The Neumann gap of a polyomino of 18 squares

· · · A B · · ·
· · · · C D E F
· · · G H · I J
· K L M · · N O
P Q · R · · · ·

With ∂ψ/∂n = 0 on the boundary of these 18 unit squares, the continuum −∇² has λ₁ = 0. Bound λ₂. Does the Payne–Weinberger bound for convex regions survive?

Bounds are rounded outwards (lower ones down, upper ones up). Widths and ratios come from the printed bounds.

Let m be the mean of ψ on a square. Over adjacent pairs, Σ(m − m′)² ≤ ∫|∇ψ|², and the variance within the squares is at most ∫|∇ψ|²/π². Adding the variances between and within them gives 1/λ₂ ≤ 1/a + 1/π², where a is the gap of the squares' graph Laplacian.

Dropping IJ and NO leaves a tree. Join every pair of squares by its path. By Cauchy–Schwarz, 18/a is at most the largest total length of the paths through one link.

link | smaller side | sizes | each side's summed distances to it | total length
CH | GHKLMPQR | 8, 10 | 24, 25 | 8×10 + 10×24 + 8×25 = 520
GH | GKLMPQR | 7, 11 | 17, 35 | 7×11 + 11×17 + 7×35 = 509
CD | DEFIJNO | 7, 11 | 15, 35 | 7×11 + 11×15 + 7×35 = 487
GM | KLMPQR | 6, 12 | 11, 46 | 6×12 + 12×11 + 6×46 = 480
DE | EFIJNO | 6, 12 | 9, 46 | 6×12 + 12×9 + 6×46 = 456
LM | KLPQ | 4, 14 | 6, 59 | 4×14 + 14×6 + 4×59 = 376
KL | KPQ | 3, 15 | 3, 73 | 3×15 + 15×3 + 3×73 = 309
EF | FJO | 3, 15 | 3, 61 | 3×15 + 15×3 + 3×61 = 273
KQ | PQ | 2, 16 | 1, 88 | 2×16 + 16×1 + 2×88 = 224
FJ | JO | 2, 16 | 1, 76 | 2×16 + 16×1 + 2×76 = 200
EI | IN | 2, 16 | 1, 64 | 2×16 + 16×1 + 2×64 = 176
BC | AB | 2, 16 | 1, 54 | 2×16 + 16×1 + 2×54 = 156
PQ | P | 1, 17 | 0, 104 | 17 + 104 = 121
JO | O | 1, 17 | 0, 92 | 17 + 92 = 109
IN | N | 1, 17 | 0, 80 | 17 + 80 = 97
AB | A | 1, 17 | 0, 70 | 17 + 70 = 87
MR | R | 1, 17 | 0, 68 | 17 + 68 = 85

So a ≥ 9/260 and λ₂ ≥ 0.0344. The full Laplacian has the diagonal (1, 2, 3, 2, 3, 2, 2, 2, 3, 3, 2, 2, 3, 2, 2, 1, 2, 1). With 0.0488 taken off it, the pivots are 0.951, 0.900, 1.84, 1.41, 2.24, 1.50, 1.95, 0.599, 2.29, 1.48, 1.95, 1.44, 1.26, 1.26, −0.324, 0.951, 0.129, 0.00015. Only O's is negative, so a > 0.0488 and λ₂ ≥ 0.0485. From above, try a bilinear ψ with these corner values:

  ·   ·   ·  −3  −3  −3   ·   ·   ·
  ·   ·   ·  −3  −3  −4 −10 −14 −15
  ·   ·   ·   7   3  −2 −12 −15 −16
  ·  19  17  11   7   3 −16 −16 −17
 21  20  18  13  12   · −17 −17 −17
 21  20  20  13  13   ·   ·   ·   ·

Summed from A to R, ∫|∇ψ|² = (0 + 4 + 166 + 400 + 88 + 12 + 192 + 244 + 60 + 12 + 30 + 196 + 120 + 6 + 4 + 6 + 16 + 4)/6 = 260, ∫ψ² = (324 + 382 + 160 + 1960 + 5896 + 8106 + 1860 + 394 + 7860 + 9222 + 12336 + 7930 + 4218 + 9804 + 10102 + 15132 + 13696 + 5854)/36 = 3201 and ∫ψ = 0. Without its mean, ψ gives λ₂ ≤ 0.0813. On triangles of diameter h, Crouzeix–Raviart elements with Liu's correction, and conforming linear ones, give these lower and upper bounds:

h | edges | lower | upper | width/upper | time
1 | 125 | 0.0590 | 0.0819 | 28% | 10 ms
1/2 | 466 | 0.0640 | 0.0733 | 13% | 30 ms
1/4 | 1796 | 0.0664 | 0.0701 | 5.3% | 60 ms
1/8 | 7048 | 0.0674 | 0.0690 | 2.3% | 0.4 s (also bounding λ₃ to λ₆)

The farthest corners are 8 apart across and 4 in height. For a convex region, Payne and Weinberger would give λ₂ ≥ π²/80 = 0.123. Here that is false: it is 1.78 times the upper bound 0.0690, and the bilinear trial state already refutes it.